Ground-state bootstrap of two coupled Kerr oscillators and one linear mode with one-photon driving

Bosonic modes a, b and c have, with no cut-off on the number of quanta,
  H = a†²a² + a†a + 3(a† + a) + b†²b² + b†b + 3(b† + b) + 2c†c + (a†b + b†a) + (b†c + c†b) + (a†c + c†a).
Bound its lowest eigenvalue E₀ on both sides.

Bounds, including derived ones, are rounded outwards (lower ones down, upper ones up). Widths and growth factors come from the printed numbers, and keep two significant digits.

Means are taken in a ground state, averaged over (a, b) → (b, a) and complex conjugation, so they are real. The equations of motion are
  [a, H] = 2a†a² + a + b + c + 3
  [b, H] = 2b†b² + a + b + c + 3
  [c, H] = a + b + 2c
Stationarity, ⟨[O, H]⟩ = 0, gives
  O = a: 2⟨a†a²⟩ + ⟨a⟩ + ⟨b⟩ + ⟨c⟩ + 3 = 0
  O = c: ⟨a⟩ + ⟨b⟩ + 2⟨c⟩ = 0
  O = a²: 4⟨a†a³⟩ + 4⟨a²⟩ + 2⟨ab⟩ + 2⟨ac⟩ + 6⟨a⟩ = 0
  O = ab: 2⟨a†a²b⟩ + 2⟨b†ab²⟩ + ⟨a²⟩ + 2⟨ab⟩ + ⟨ac⟩ + ⟨b²⟩ + ⟨bc⟩ + 3⟨a⟩ + 3⟨b⟩ = 0
  O = c²: 2⟨ac⟩ + 2⟨bc⟩ + 4⟨c²⟩ = 0
No operator lowers the ground energy, so ⟨O†[H, O]⟩ ≥ 0:
  O = a: −2⟨a†²a²⟩ − ⟨a†a⟩ − ⟨b†a⟩ − ⟨c†a⟩ − 3⟨a⟩ ≥ 0
  O = a†: 2⟨a†²a²⟩ + 5⟨a†a⟩ + ⟨b†a⟩ + ⟨c†a⟩ + 3⟨a⟩ + 1 ≥ 0
  O = c: −⟨c†a⟩ − ⟨c†b⟩ − 2⟨c†c⟩ ≥ 0
  O = c†: ⟨c†a⟩ + ⟨c†b⟩ + 2⟨c†c⟩ + 2 ≥ 0
  O = a†a: −⟨b†a⟩ − ⟨c†a⟩ − 3⟨a⟩ ≥ 0
  O = a†b: 2⟨a†²b†a²b⟩ − 2⟨a†b†²ab²⟩ − ⟨a†b†a²⟩ + 4⟨a†b†ab⟩ − ⟨a†c†ab⟩ + ⟨b†²ab⟩ + ⟨b†c†ab⟩ − 2⟨b†²b²⟩ − 3⟨a†ab⟩ + 3⟨b†ab⟩ − ⟨b†a⟩ − ⟨c†b⟩ − 3⟨b⟩ ≥ 0

By themselves, squares O†O with O above weight 2 add nothing, since their leading terms can't cancel. They count in the rows that impose both ⟨O†O⟩ ≥ 0 and ⟨O†[H, O]⟩ ≥ 0. The weights are 1 for a and b and 2 for c. The table has the least and greatest ⟨H⟩ that the constraints allow, for all O up to a weight, from exactly checked semidefinite duals. The width between them is relative to 0.480, the best upper bound's gain over the best coherent state, whose energy is about −8.

constraints | free moments | lower | upper | width | seconds
squares only | 32 | −8.4854 | none | — | 0.04
both, weight 2 | 42 | −8.4854 | −8.374 | 0.23 | 0.1
both, weight 3 | 146 | −8.480049 | −8.47990 | 3.1×10⁻⁴ | 2
both, weight 4 | 363 | −8.480023937 | −8.480023931 | 1.3×10⁻⁸ | 58

A trial state with 18 oscillator states a mode gives E₀ ≤ −8.480023935. With constraints left out at weight 3, each bound's distance from the opposite end of the best interval, [−8.480023937, −8.480023935], grows by the factor in brackets:

restriction | lower | upper
O above weight 2 only annihilates | −8.4852 (×210) | −8.437 (×350)
O above weight 2 has at most one creation operator | −8.48021 (×7.4) | −8.4785 (×12)
no O above weight 2 mixes modes | −8.48103 (×40) | −8.4771 (×24)
⟨O†[H, O]⟩ ≥ 0 only to weight 2, stationarity kept | −8.48058 (×22) | −8.4766 (×28)
⟨O†O⟩ only to weight 2 | −8.4826 (×100) | −8.4733 (×54)

With ⟨H⟩ at most the trial state's energy, the constraints bound other means, beside uncertified values.

mean of | certified at weight 3 | an optimum with squares only
a†a | [1.14564, 1.14567] | 1.15
c†c | [1.07877, 1.07881] | 1.08
a†²a² | [0.87307, 0.87312] | 0.87
a† + a | [−2.07408, −2.07405] | −2.07
a†² + a² | [1.69068, 1.69071] | 1.69
a†b + b†a | [2.10432, 2.10440] | 2.10
a†b† + ab | [2.25136, 2.25143] | 2.25
a†b†ab | [1.38302, 1.38310] | 1.39

The best coherent state, rounded to a = −1, b = −1 and c = 1, gives E₀ ≤ −8.000. The ratio ⟨a†²a²⟩/⟨a†a⟩² is in [0.6651, 0.6653], so the number distribution is narrower than Poisson's. The variance of a + a† is in [0.6801, 0.6804], below the vacuum's 1. The covariance of a†a and b†b is positive, in [0.07046, 0.07061].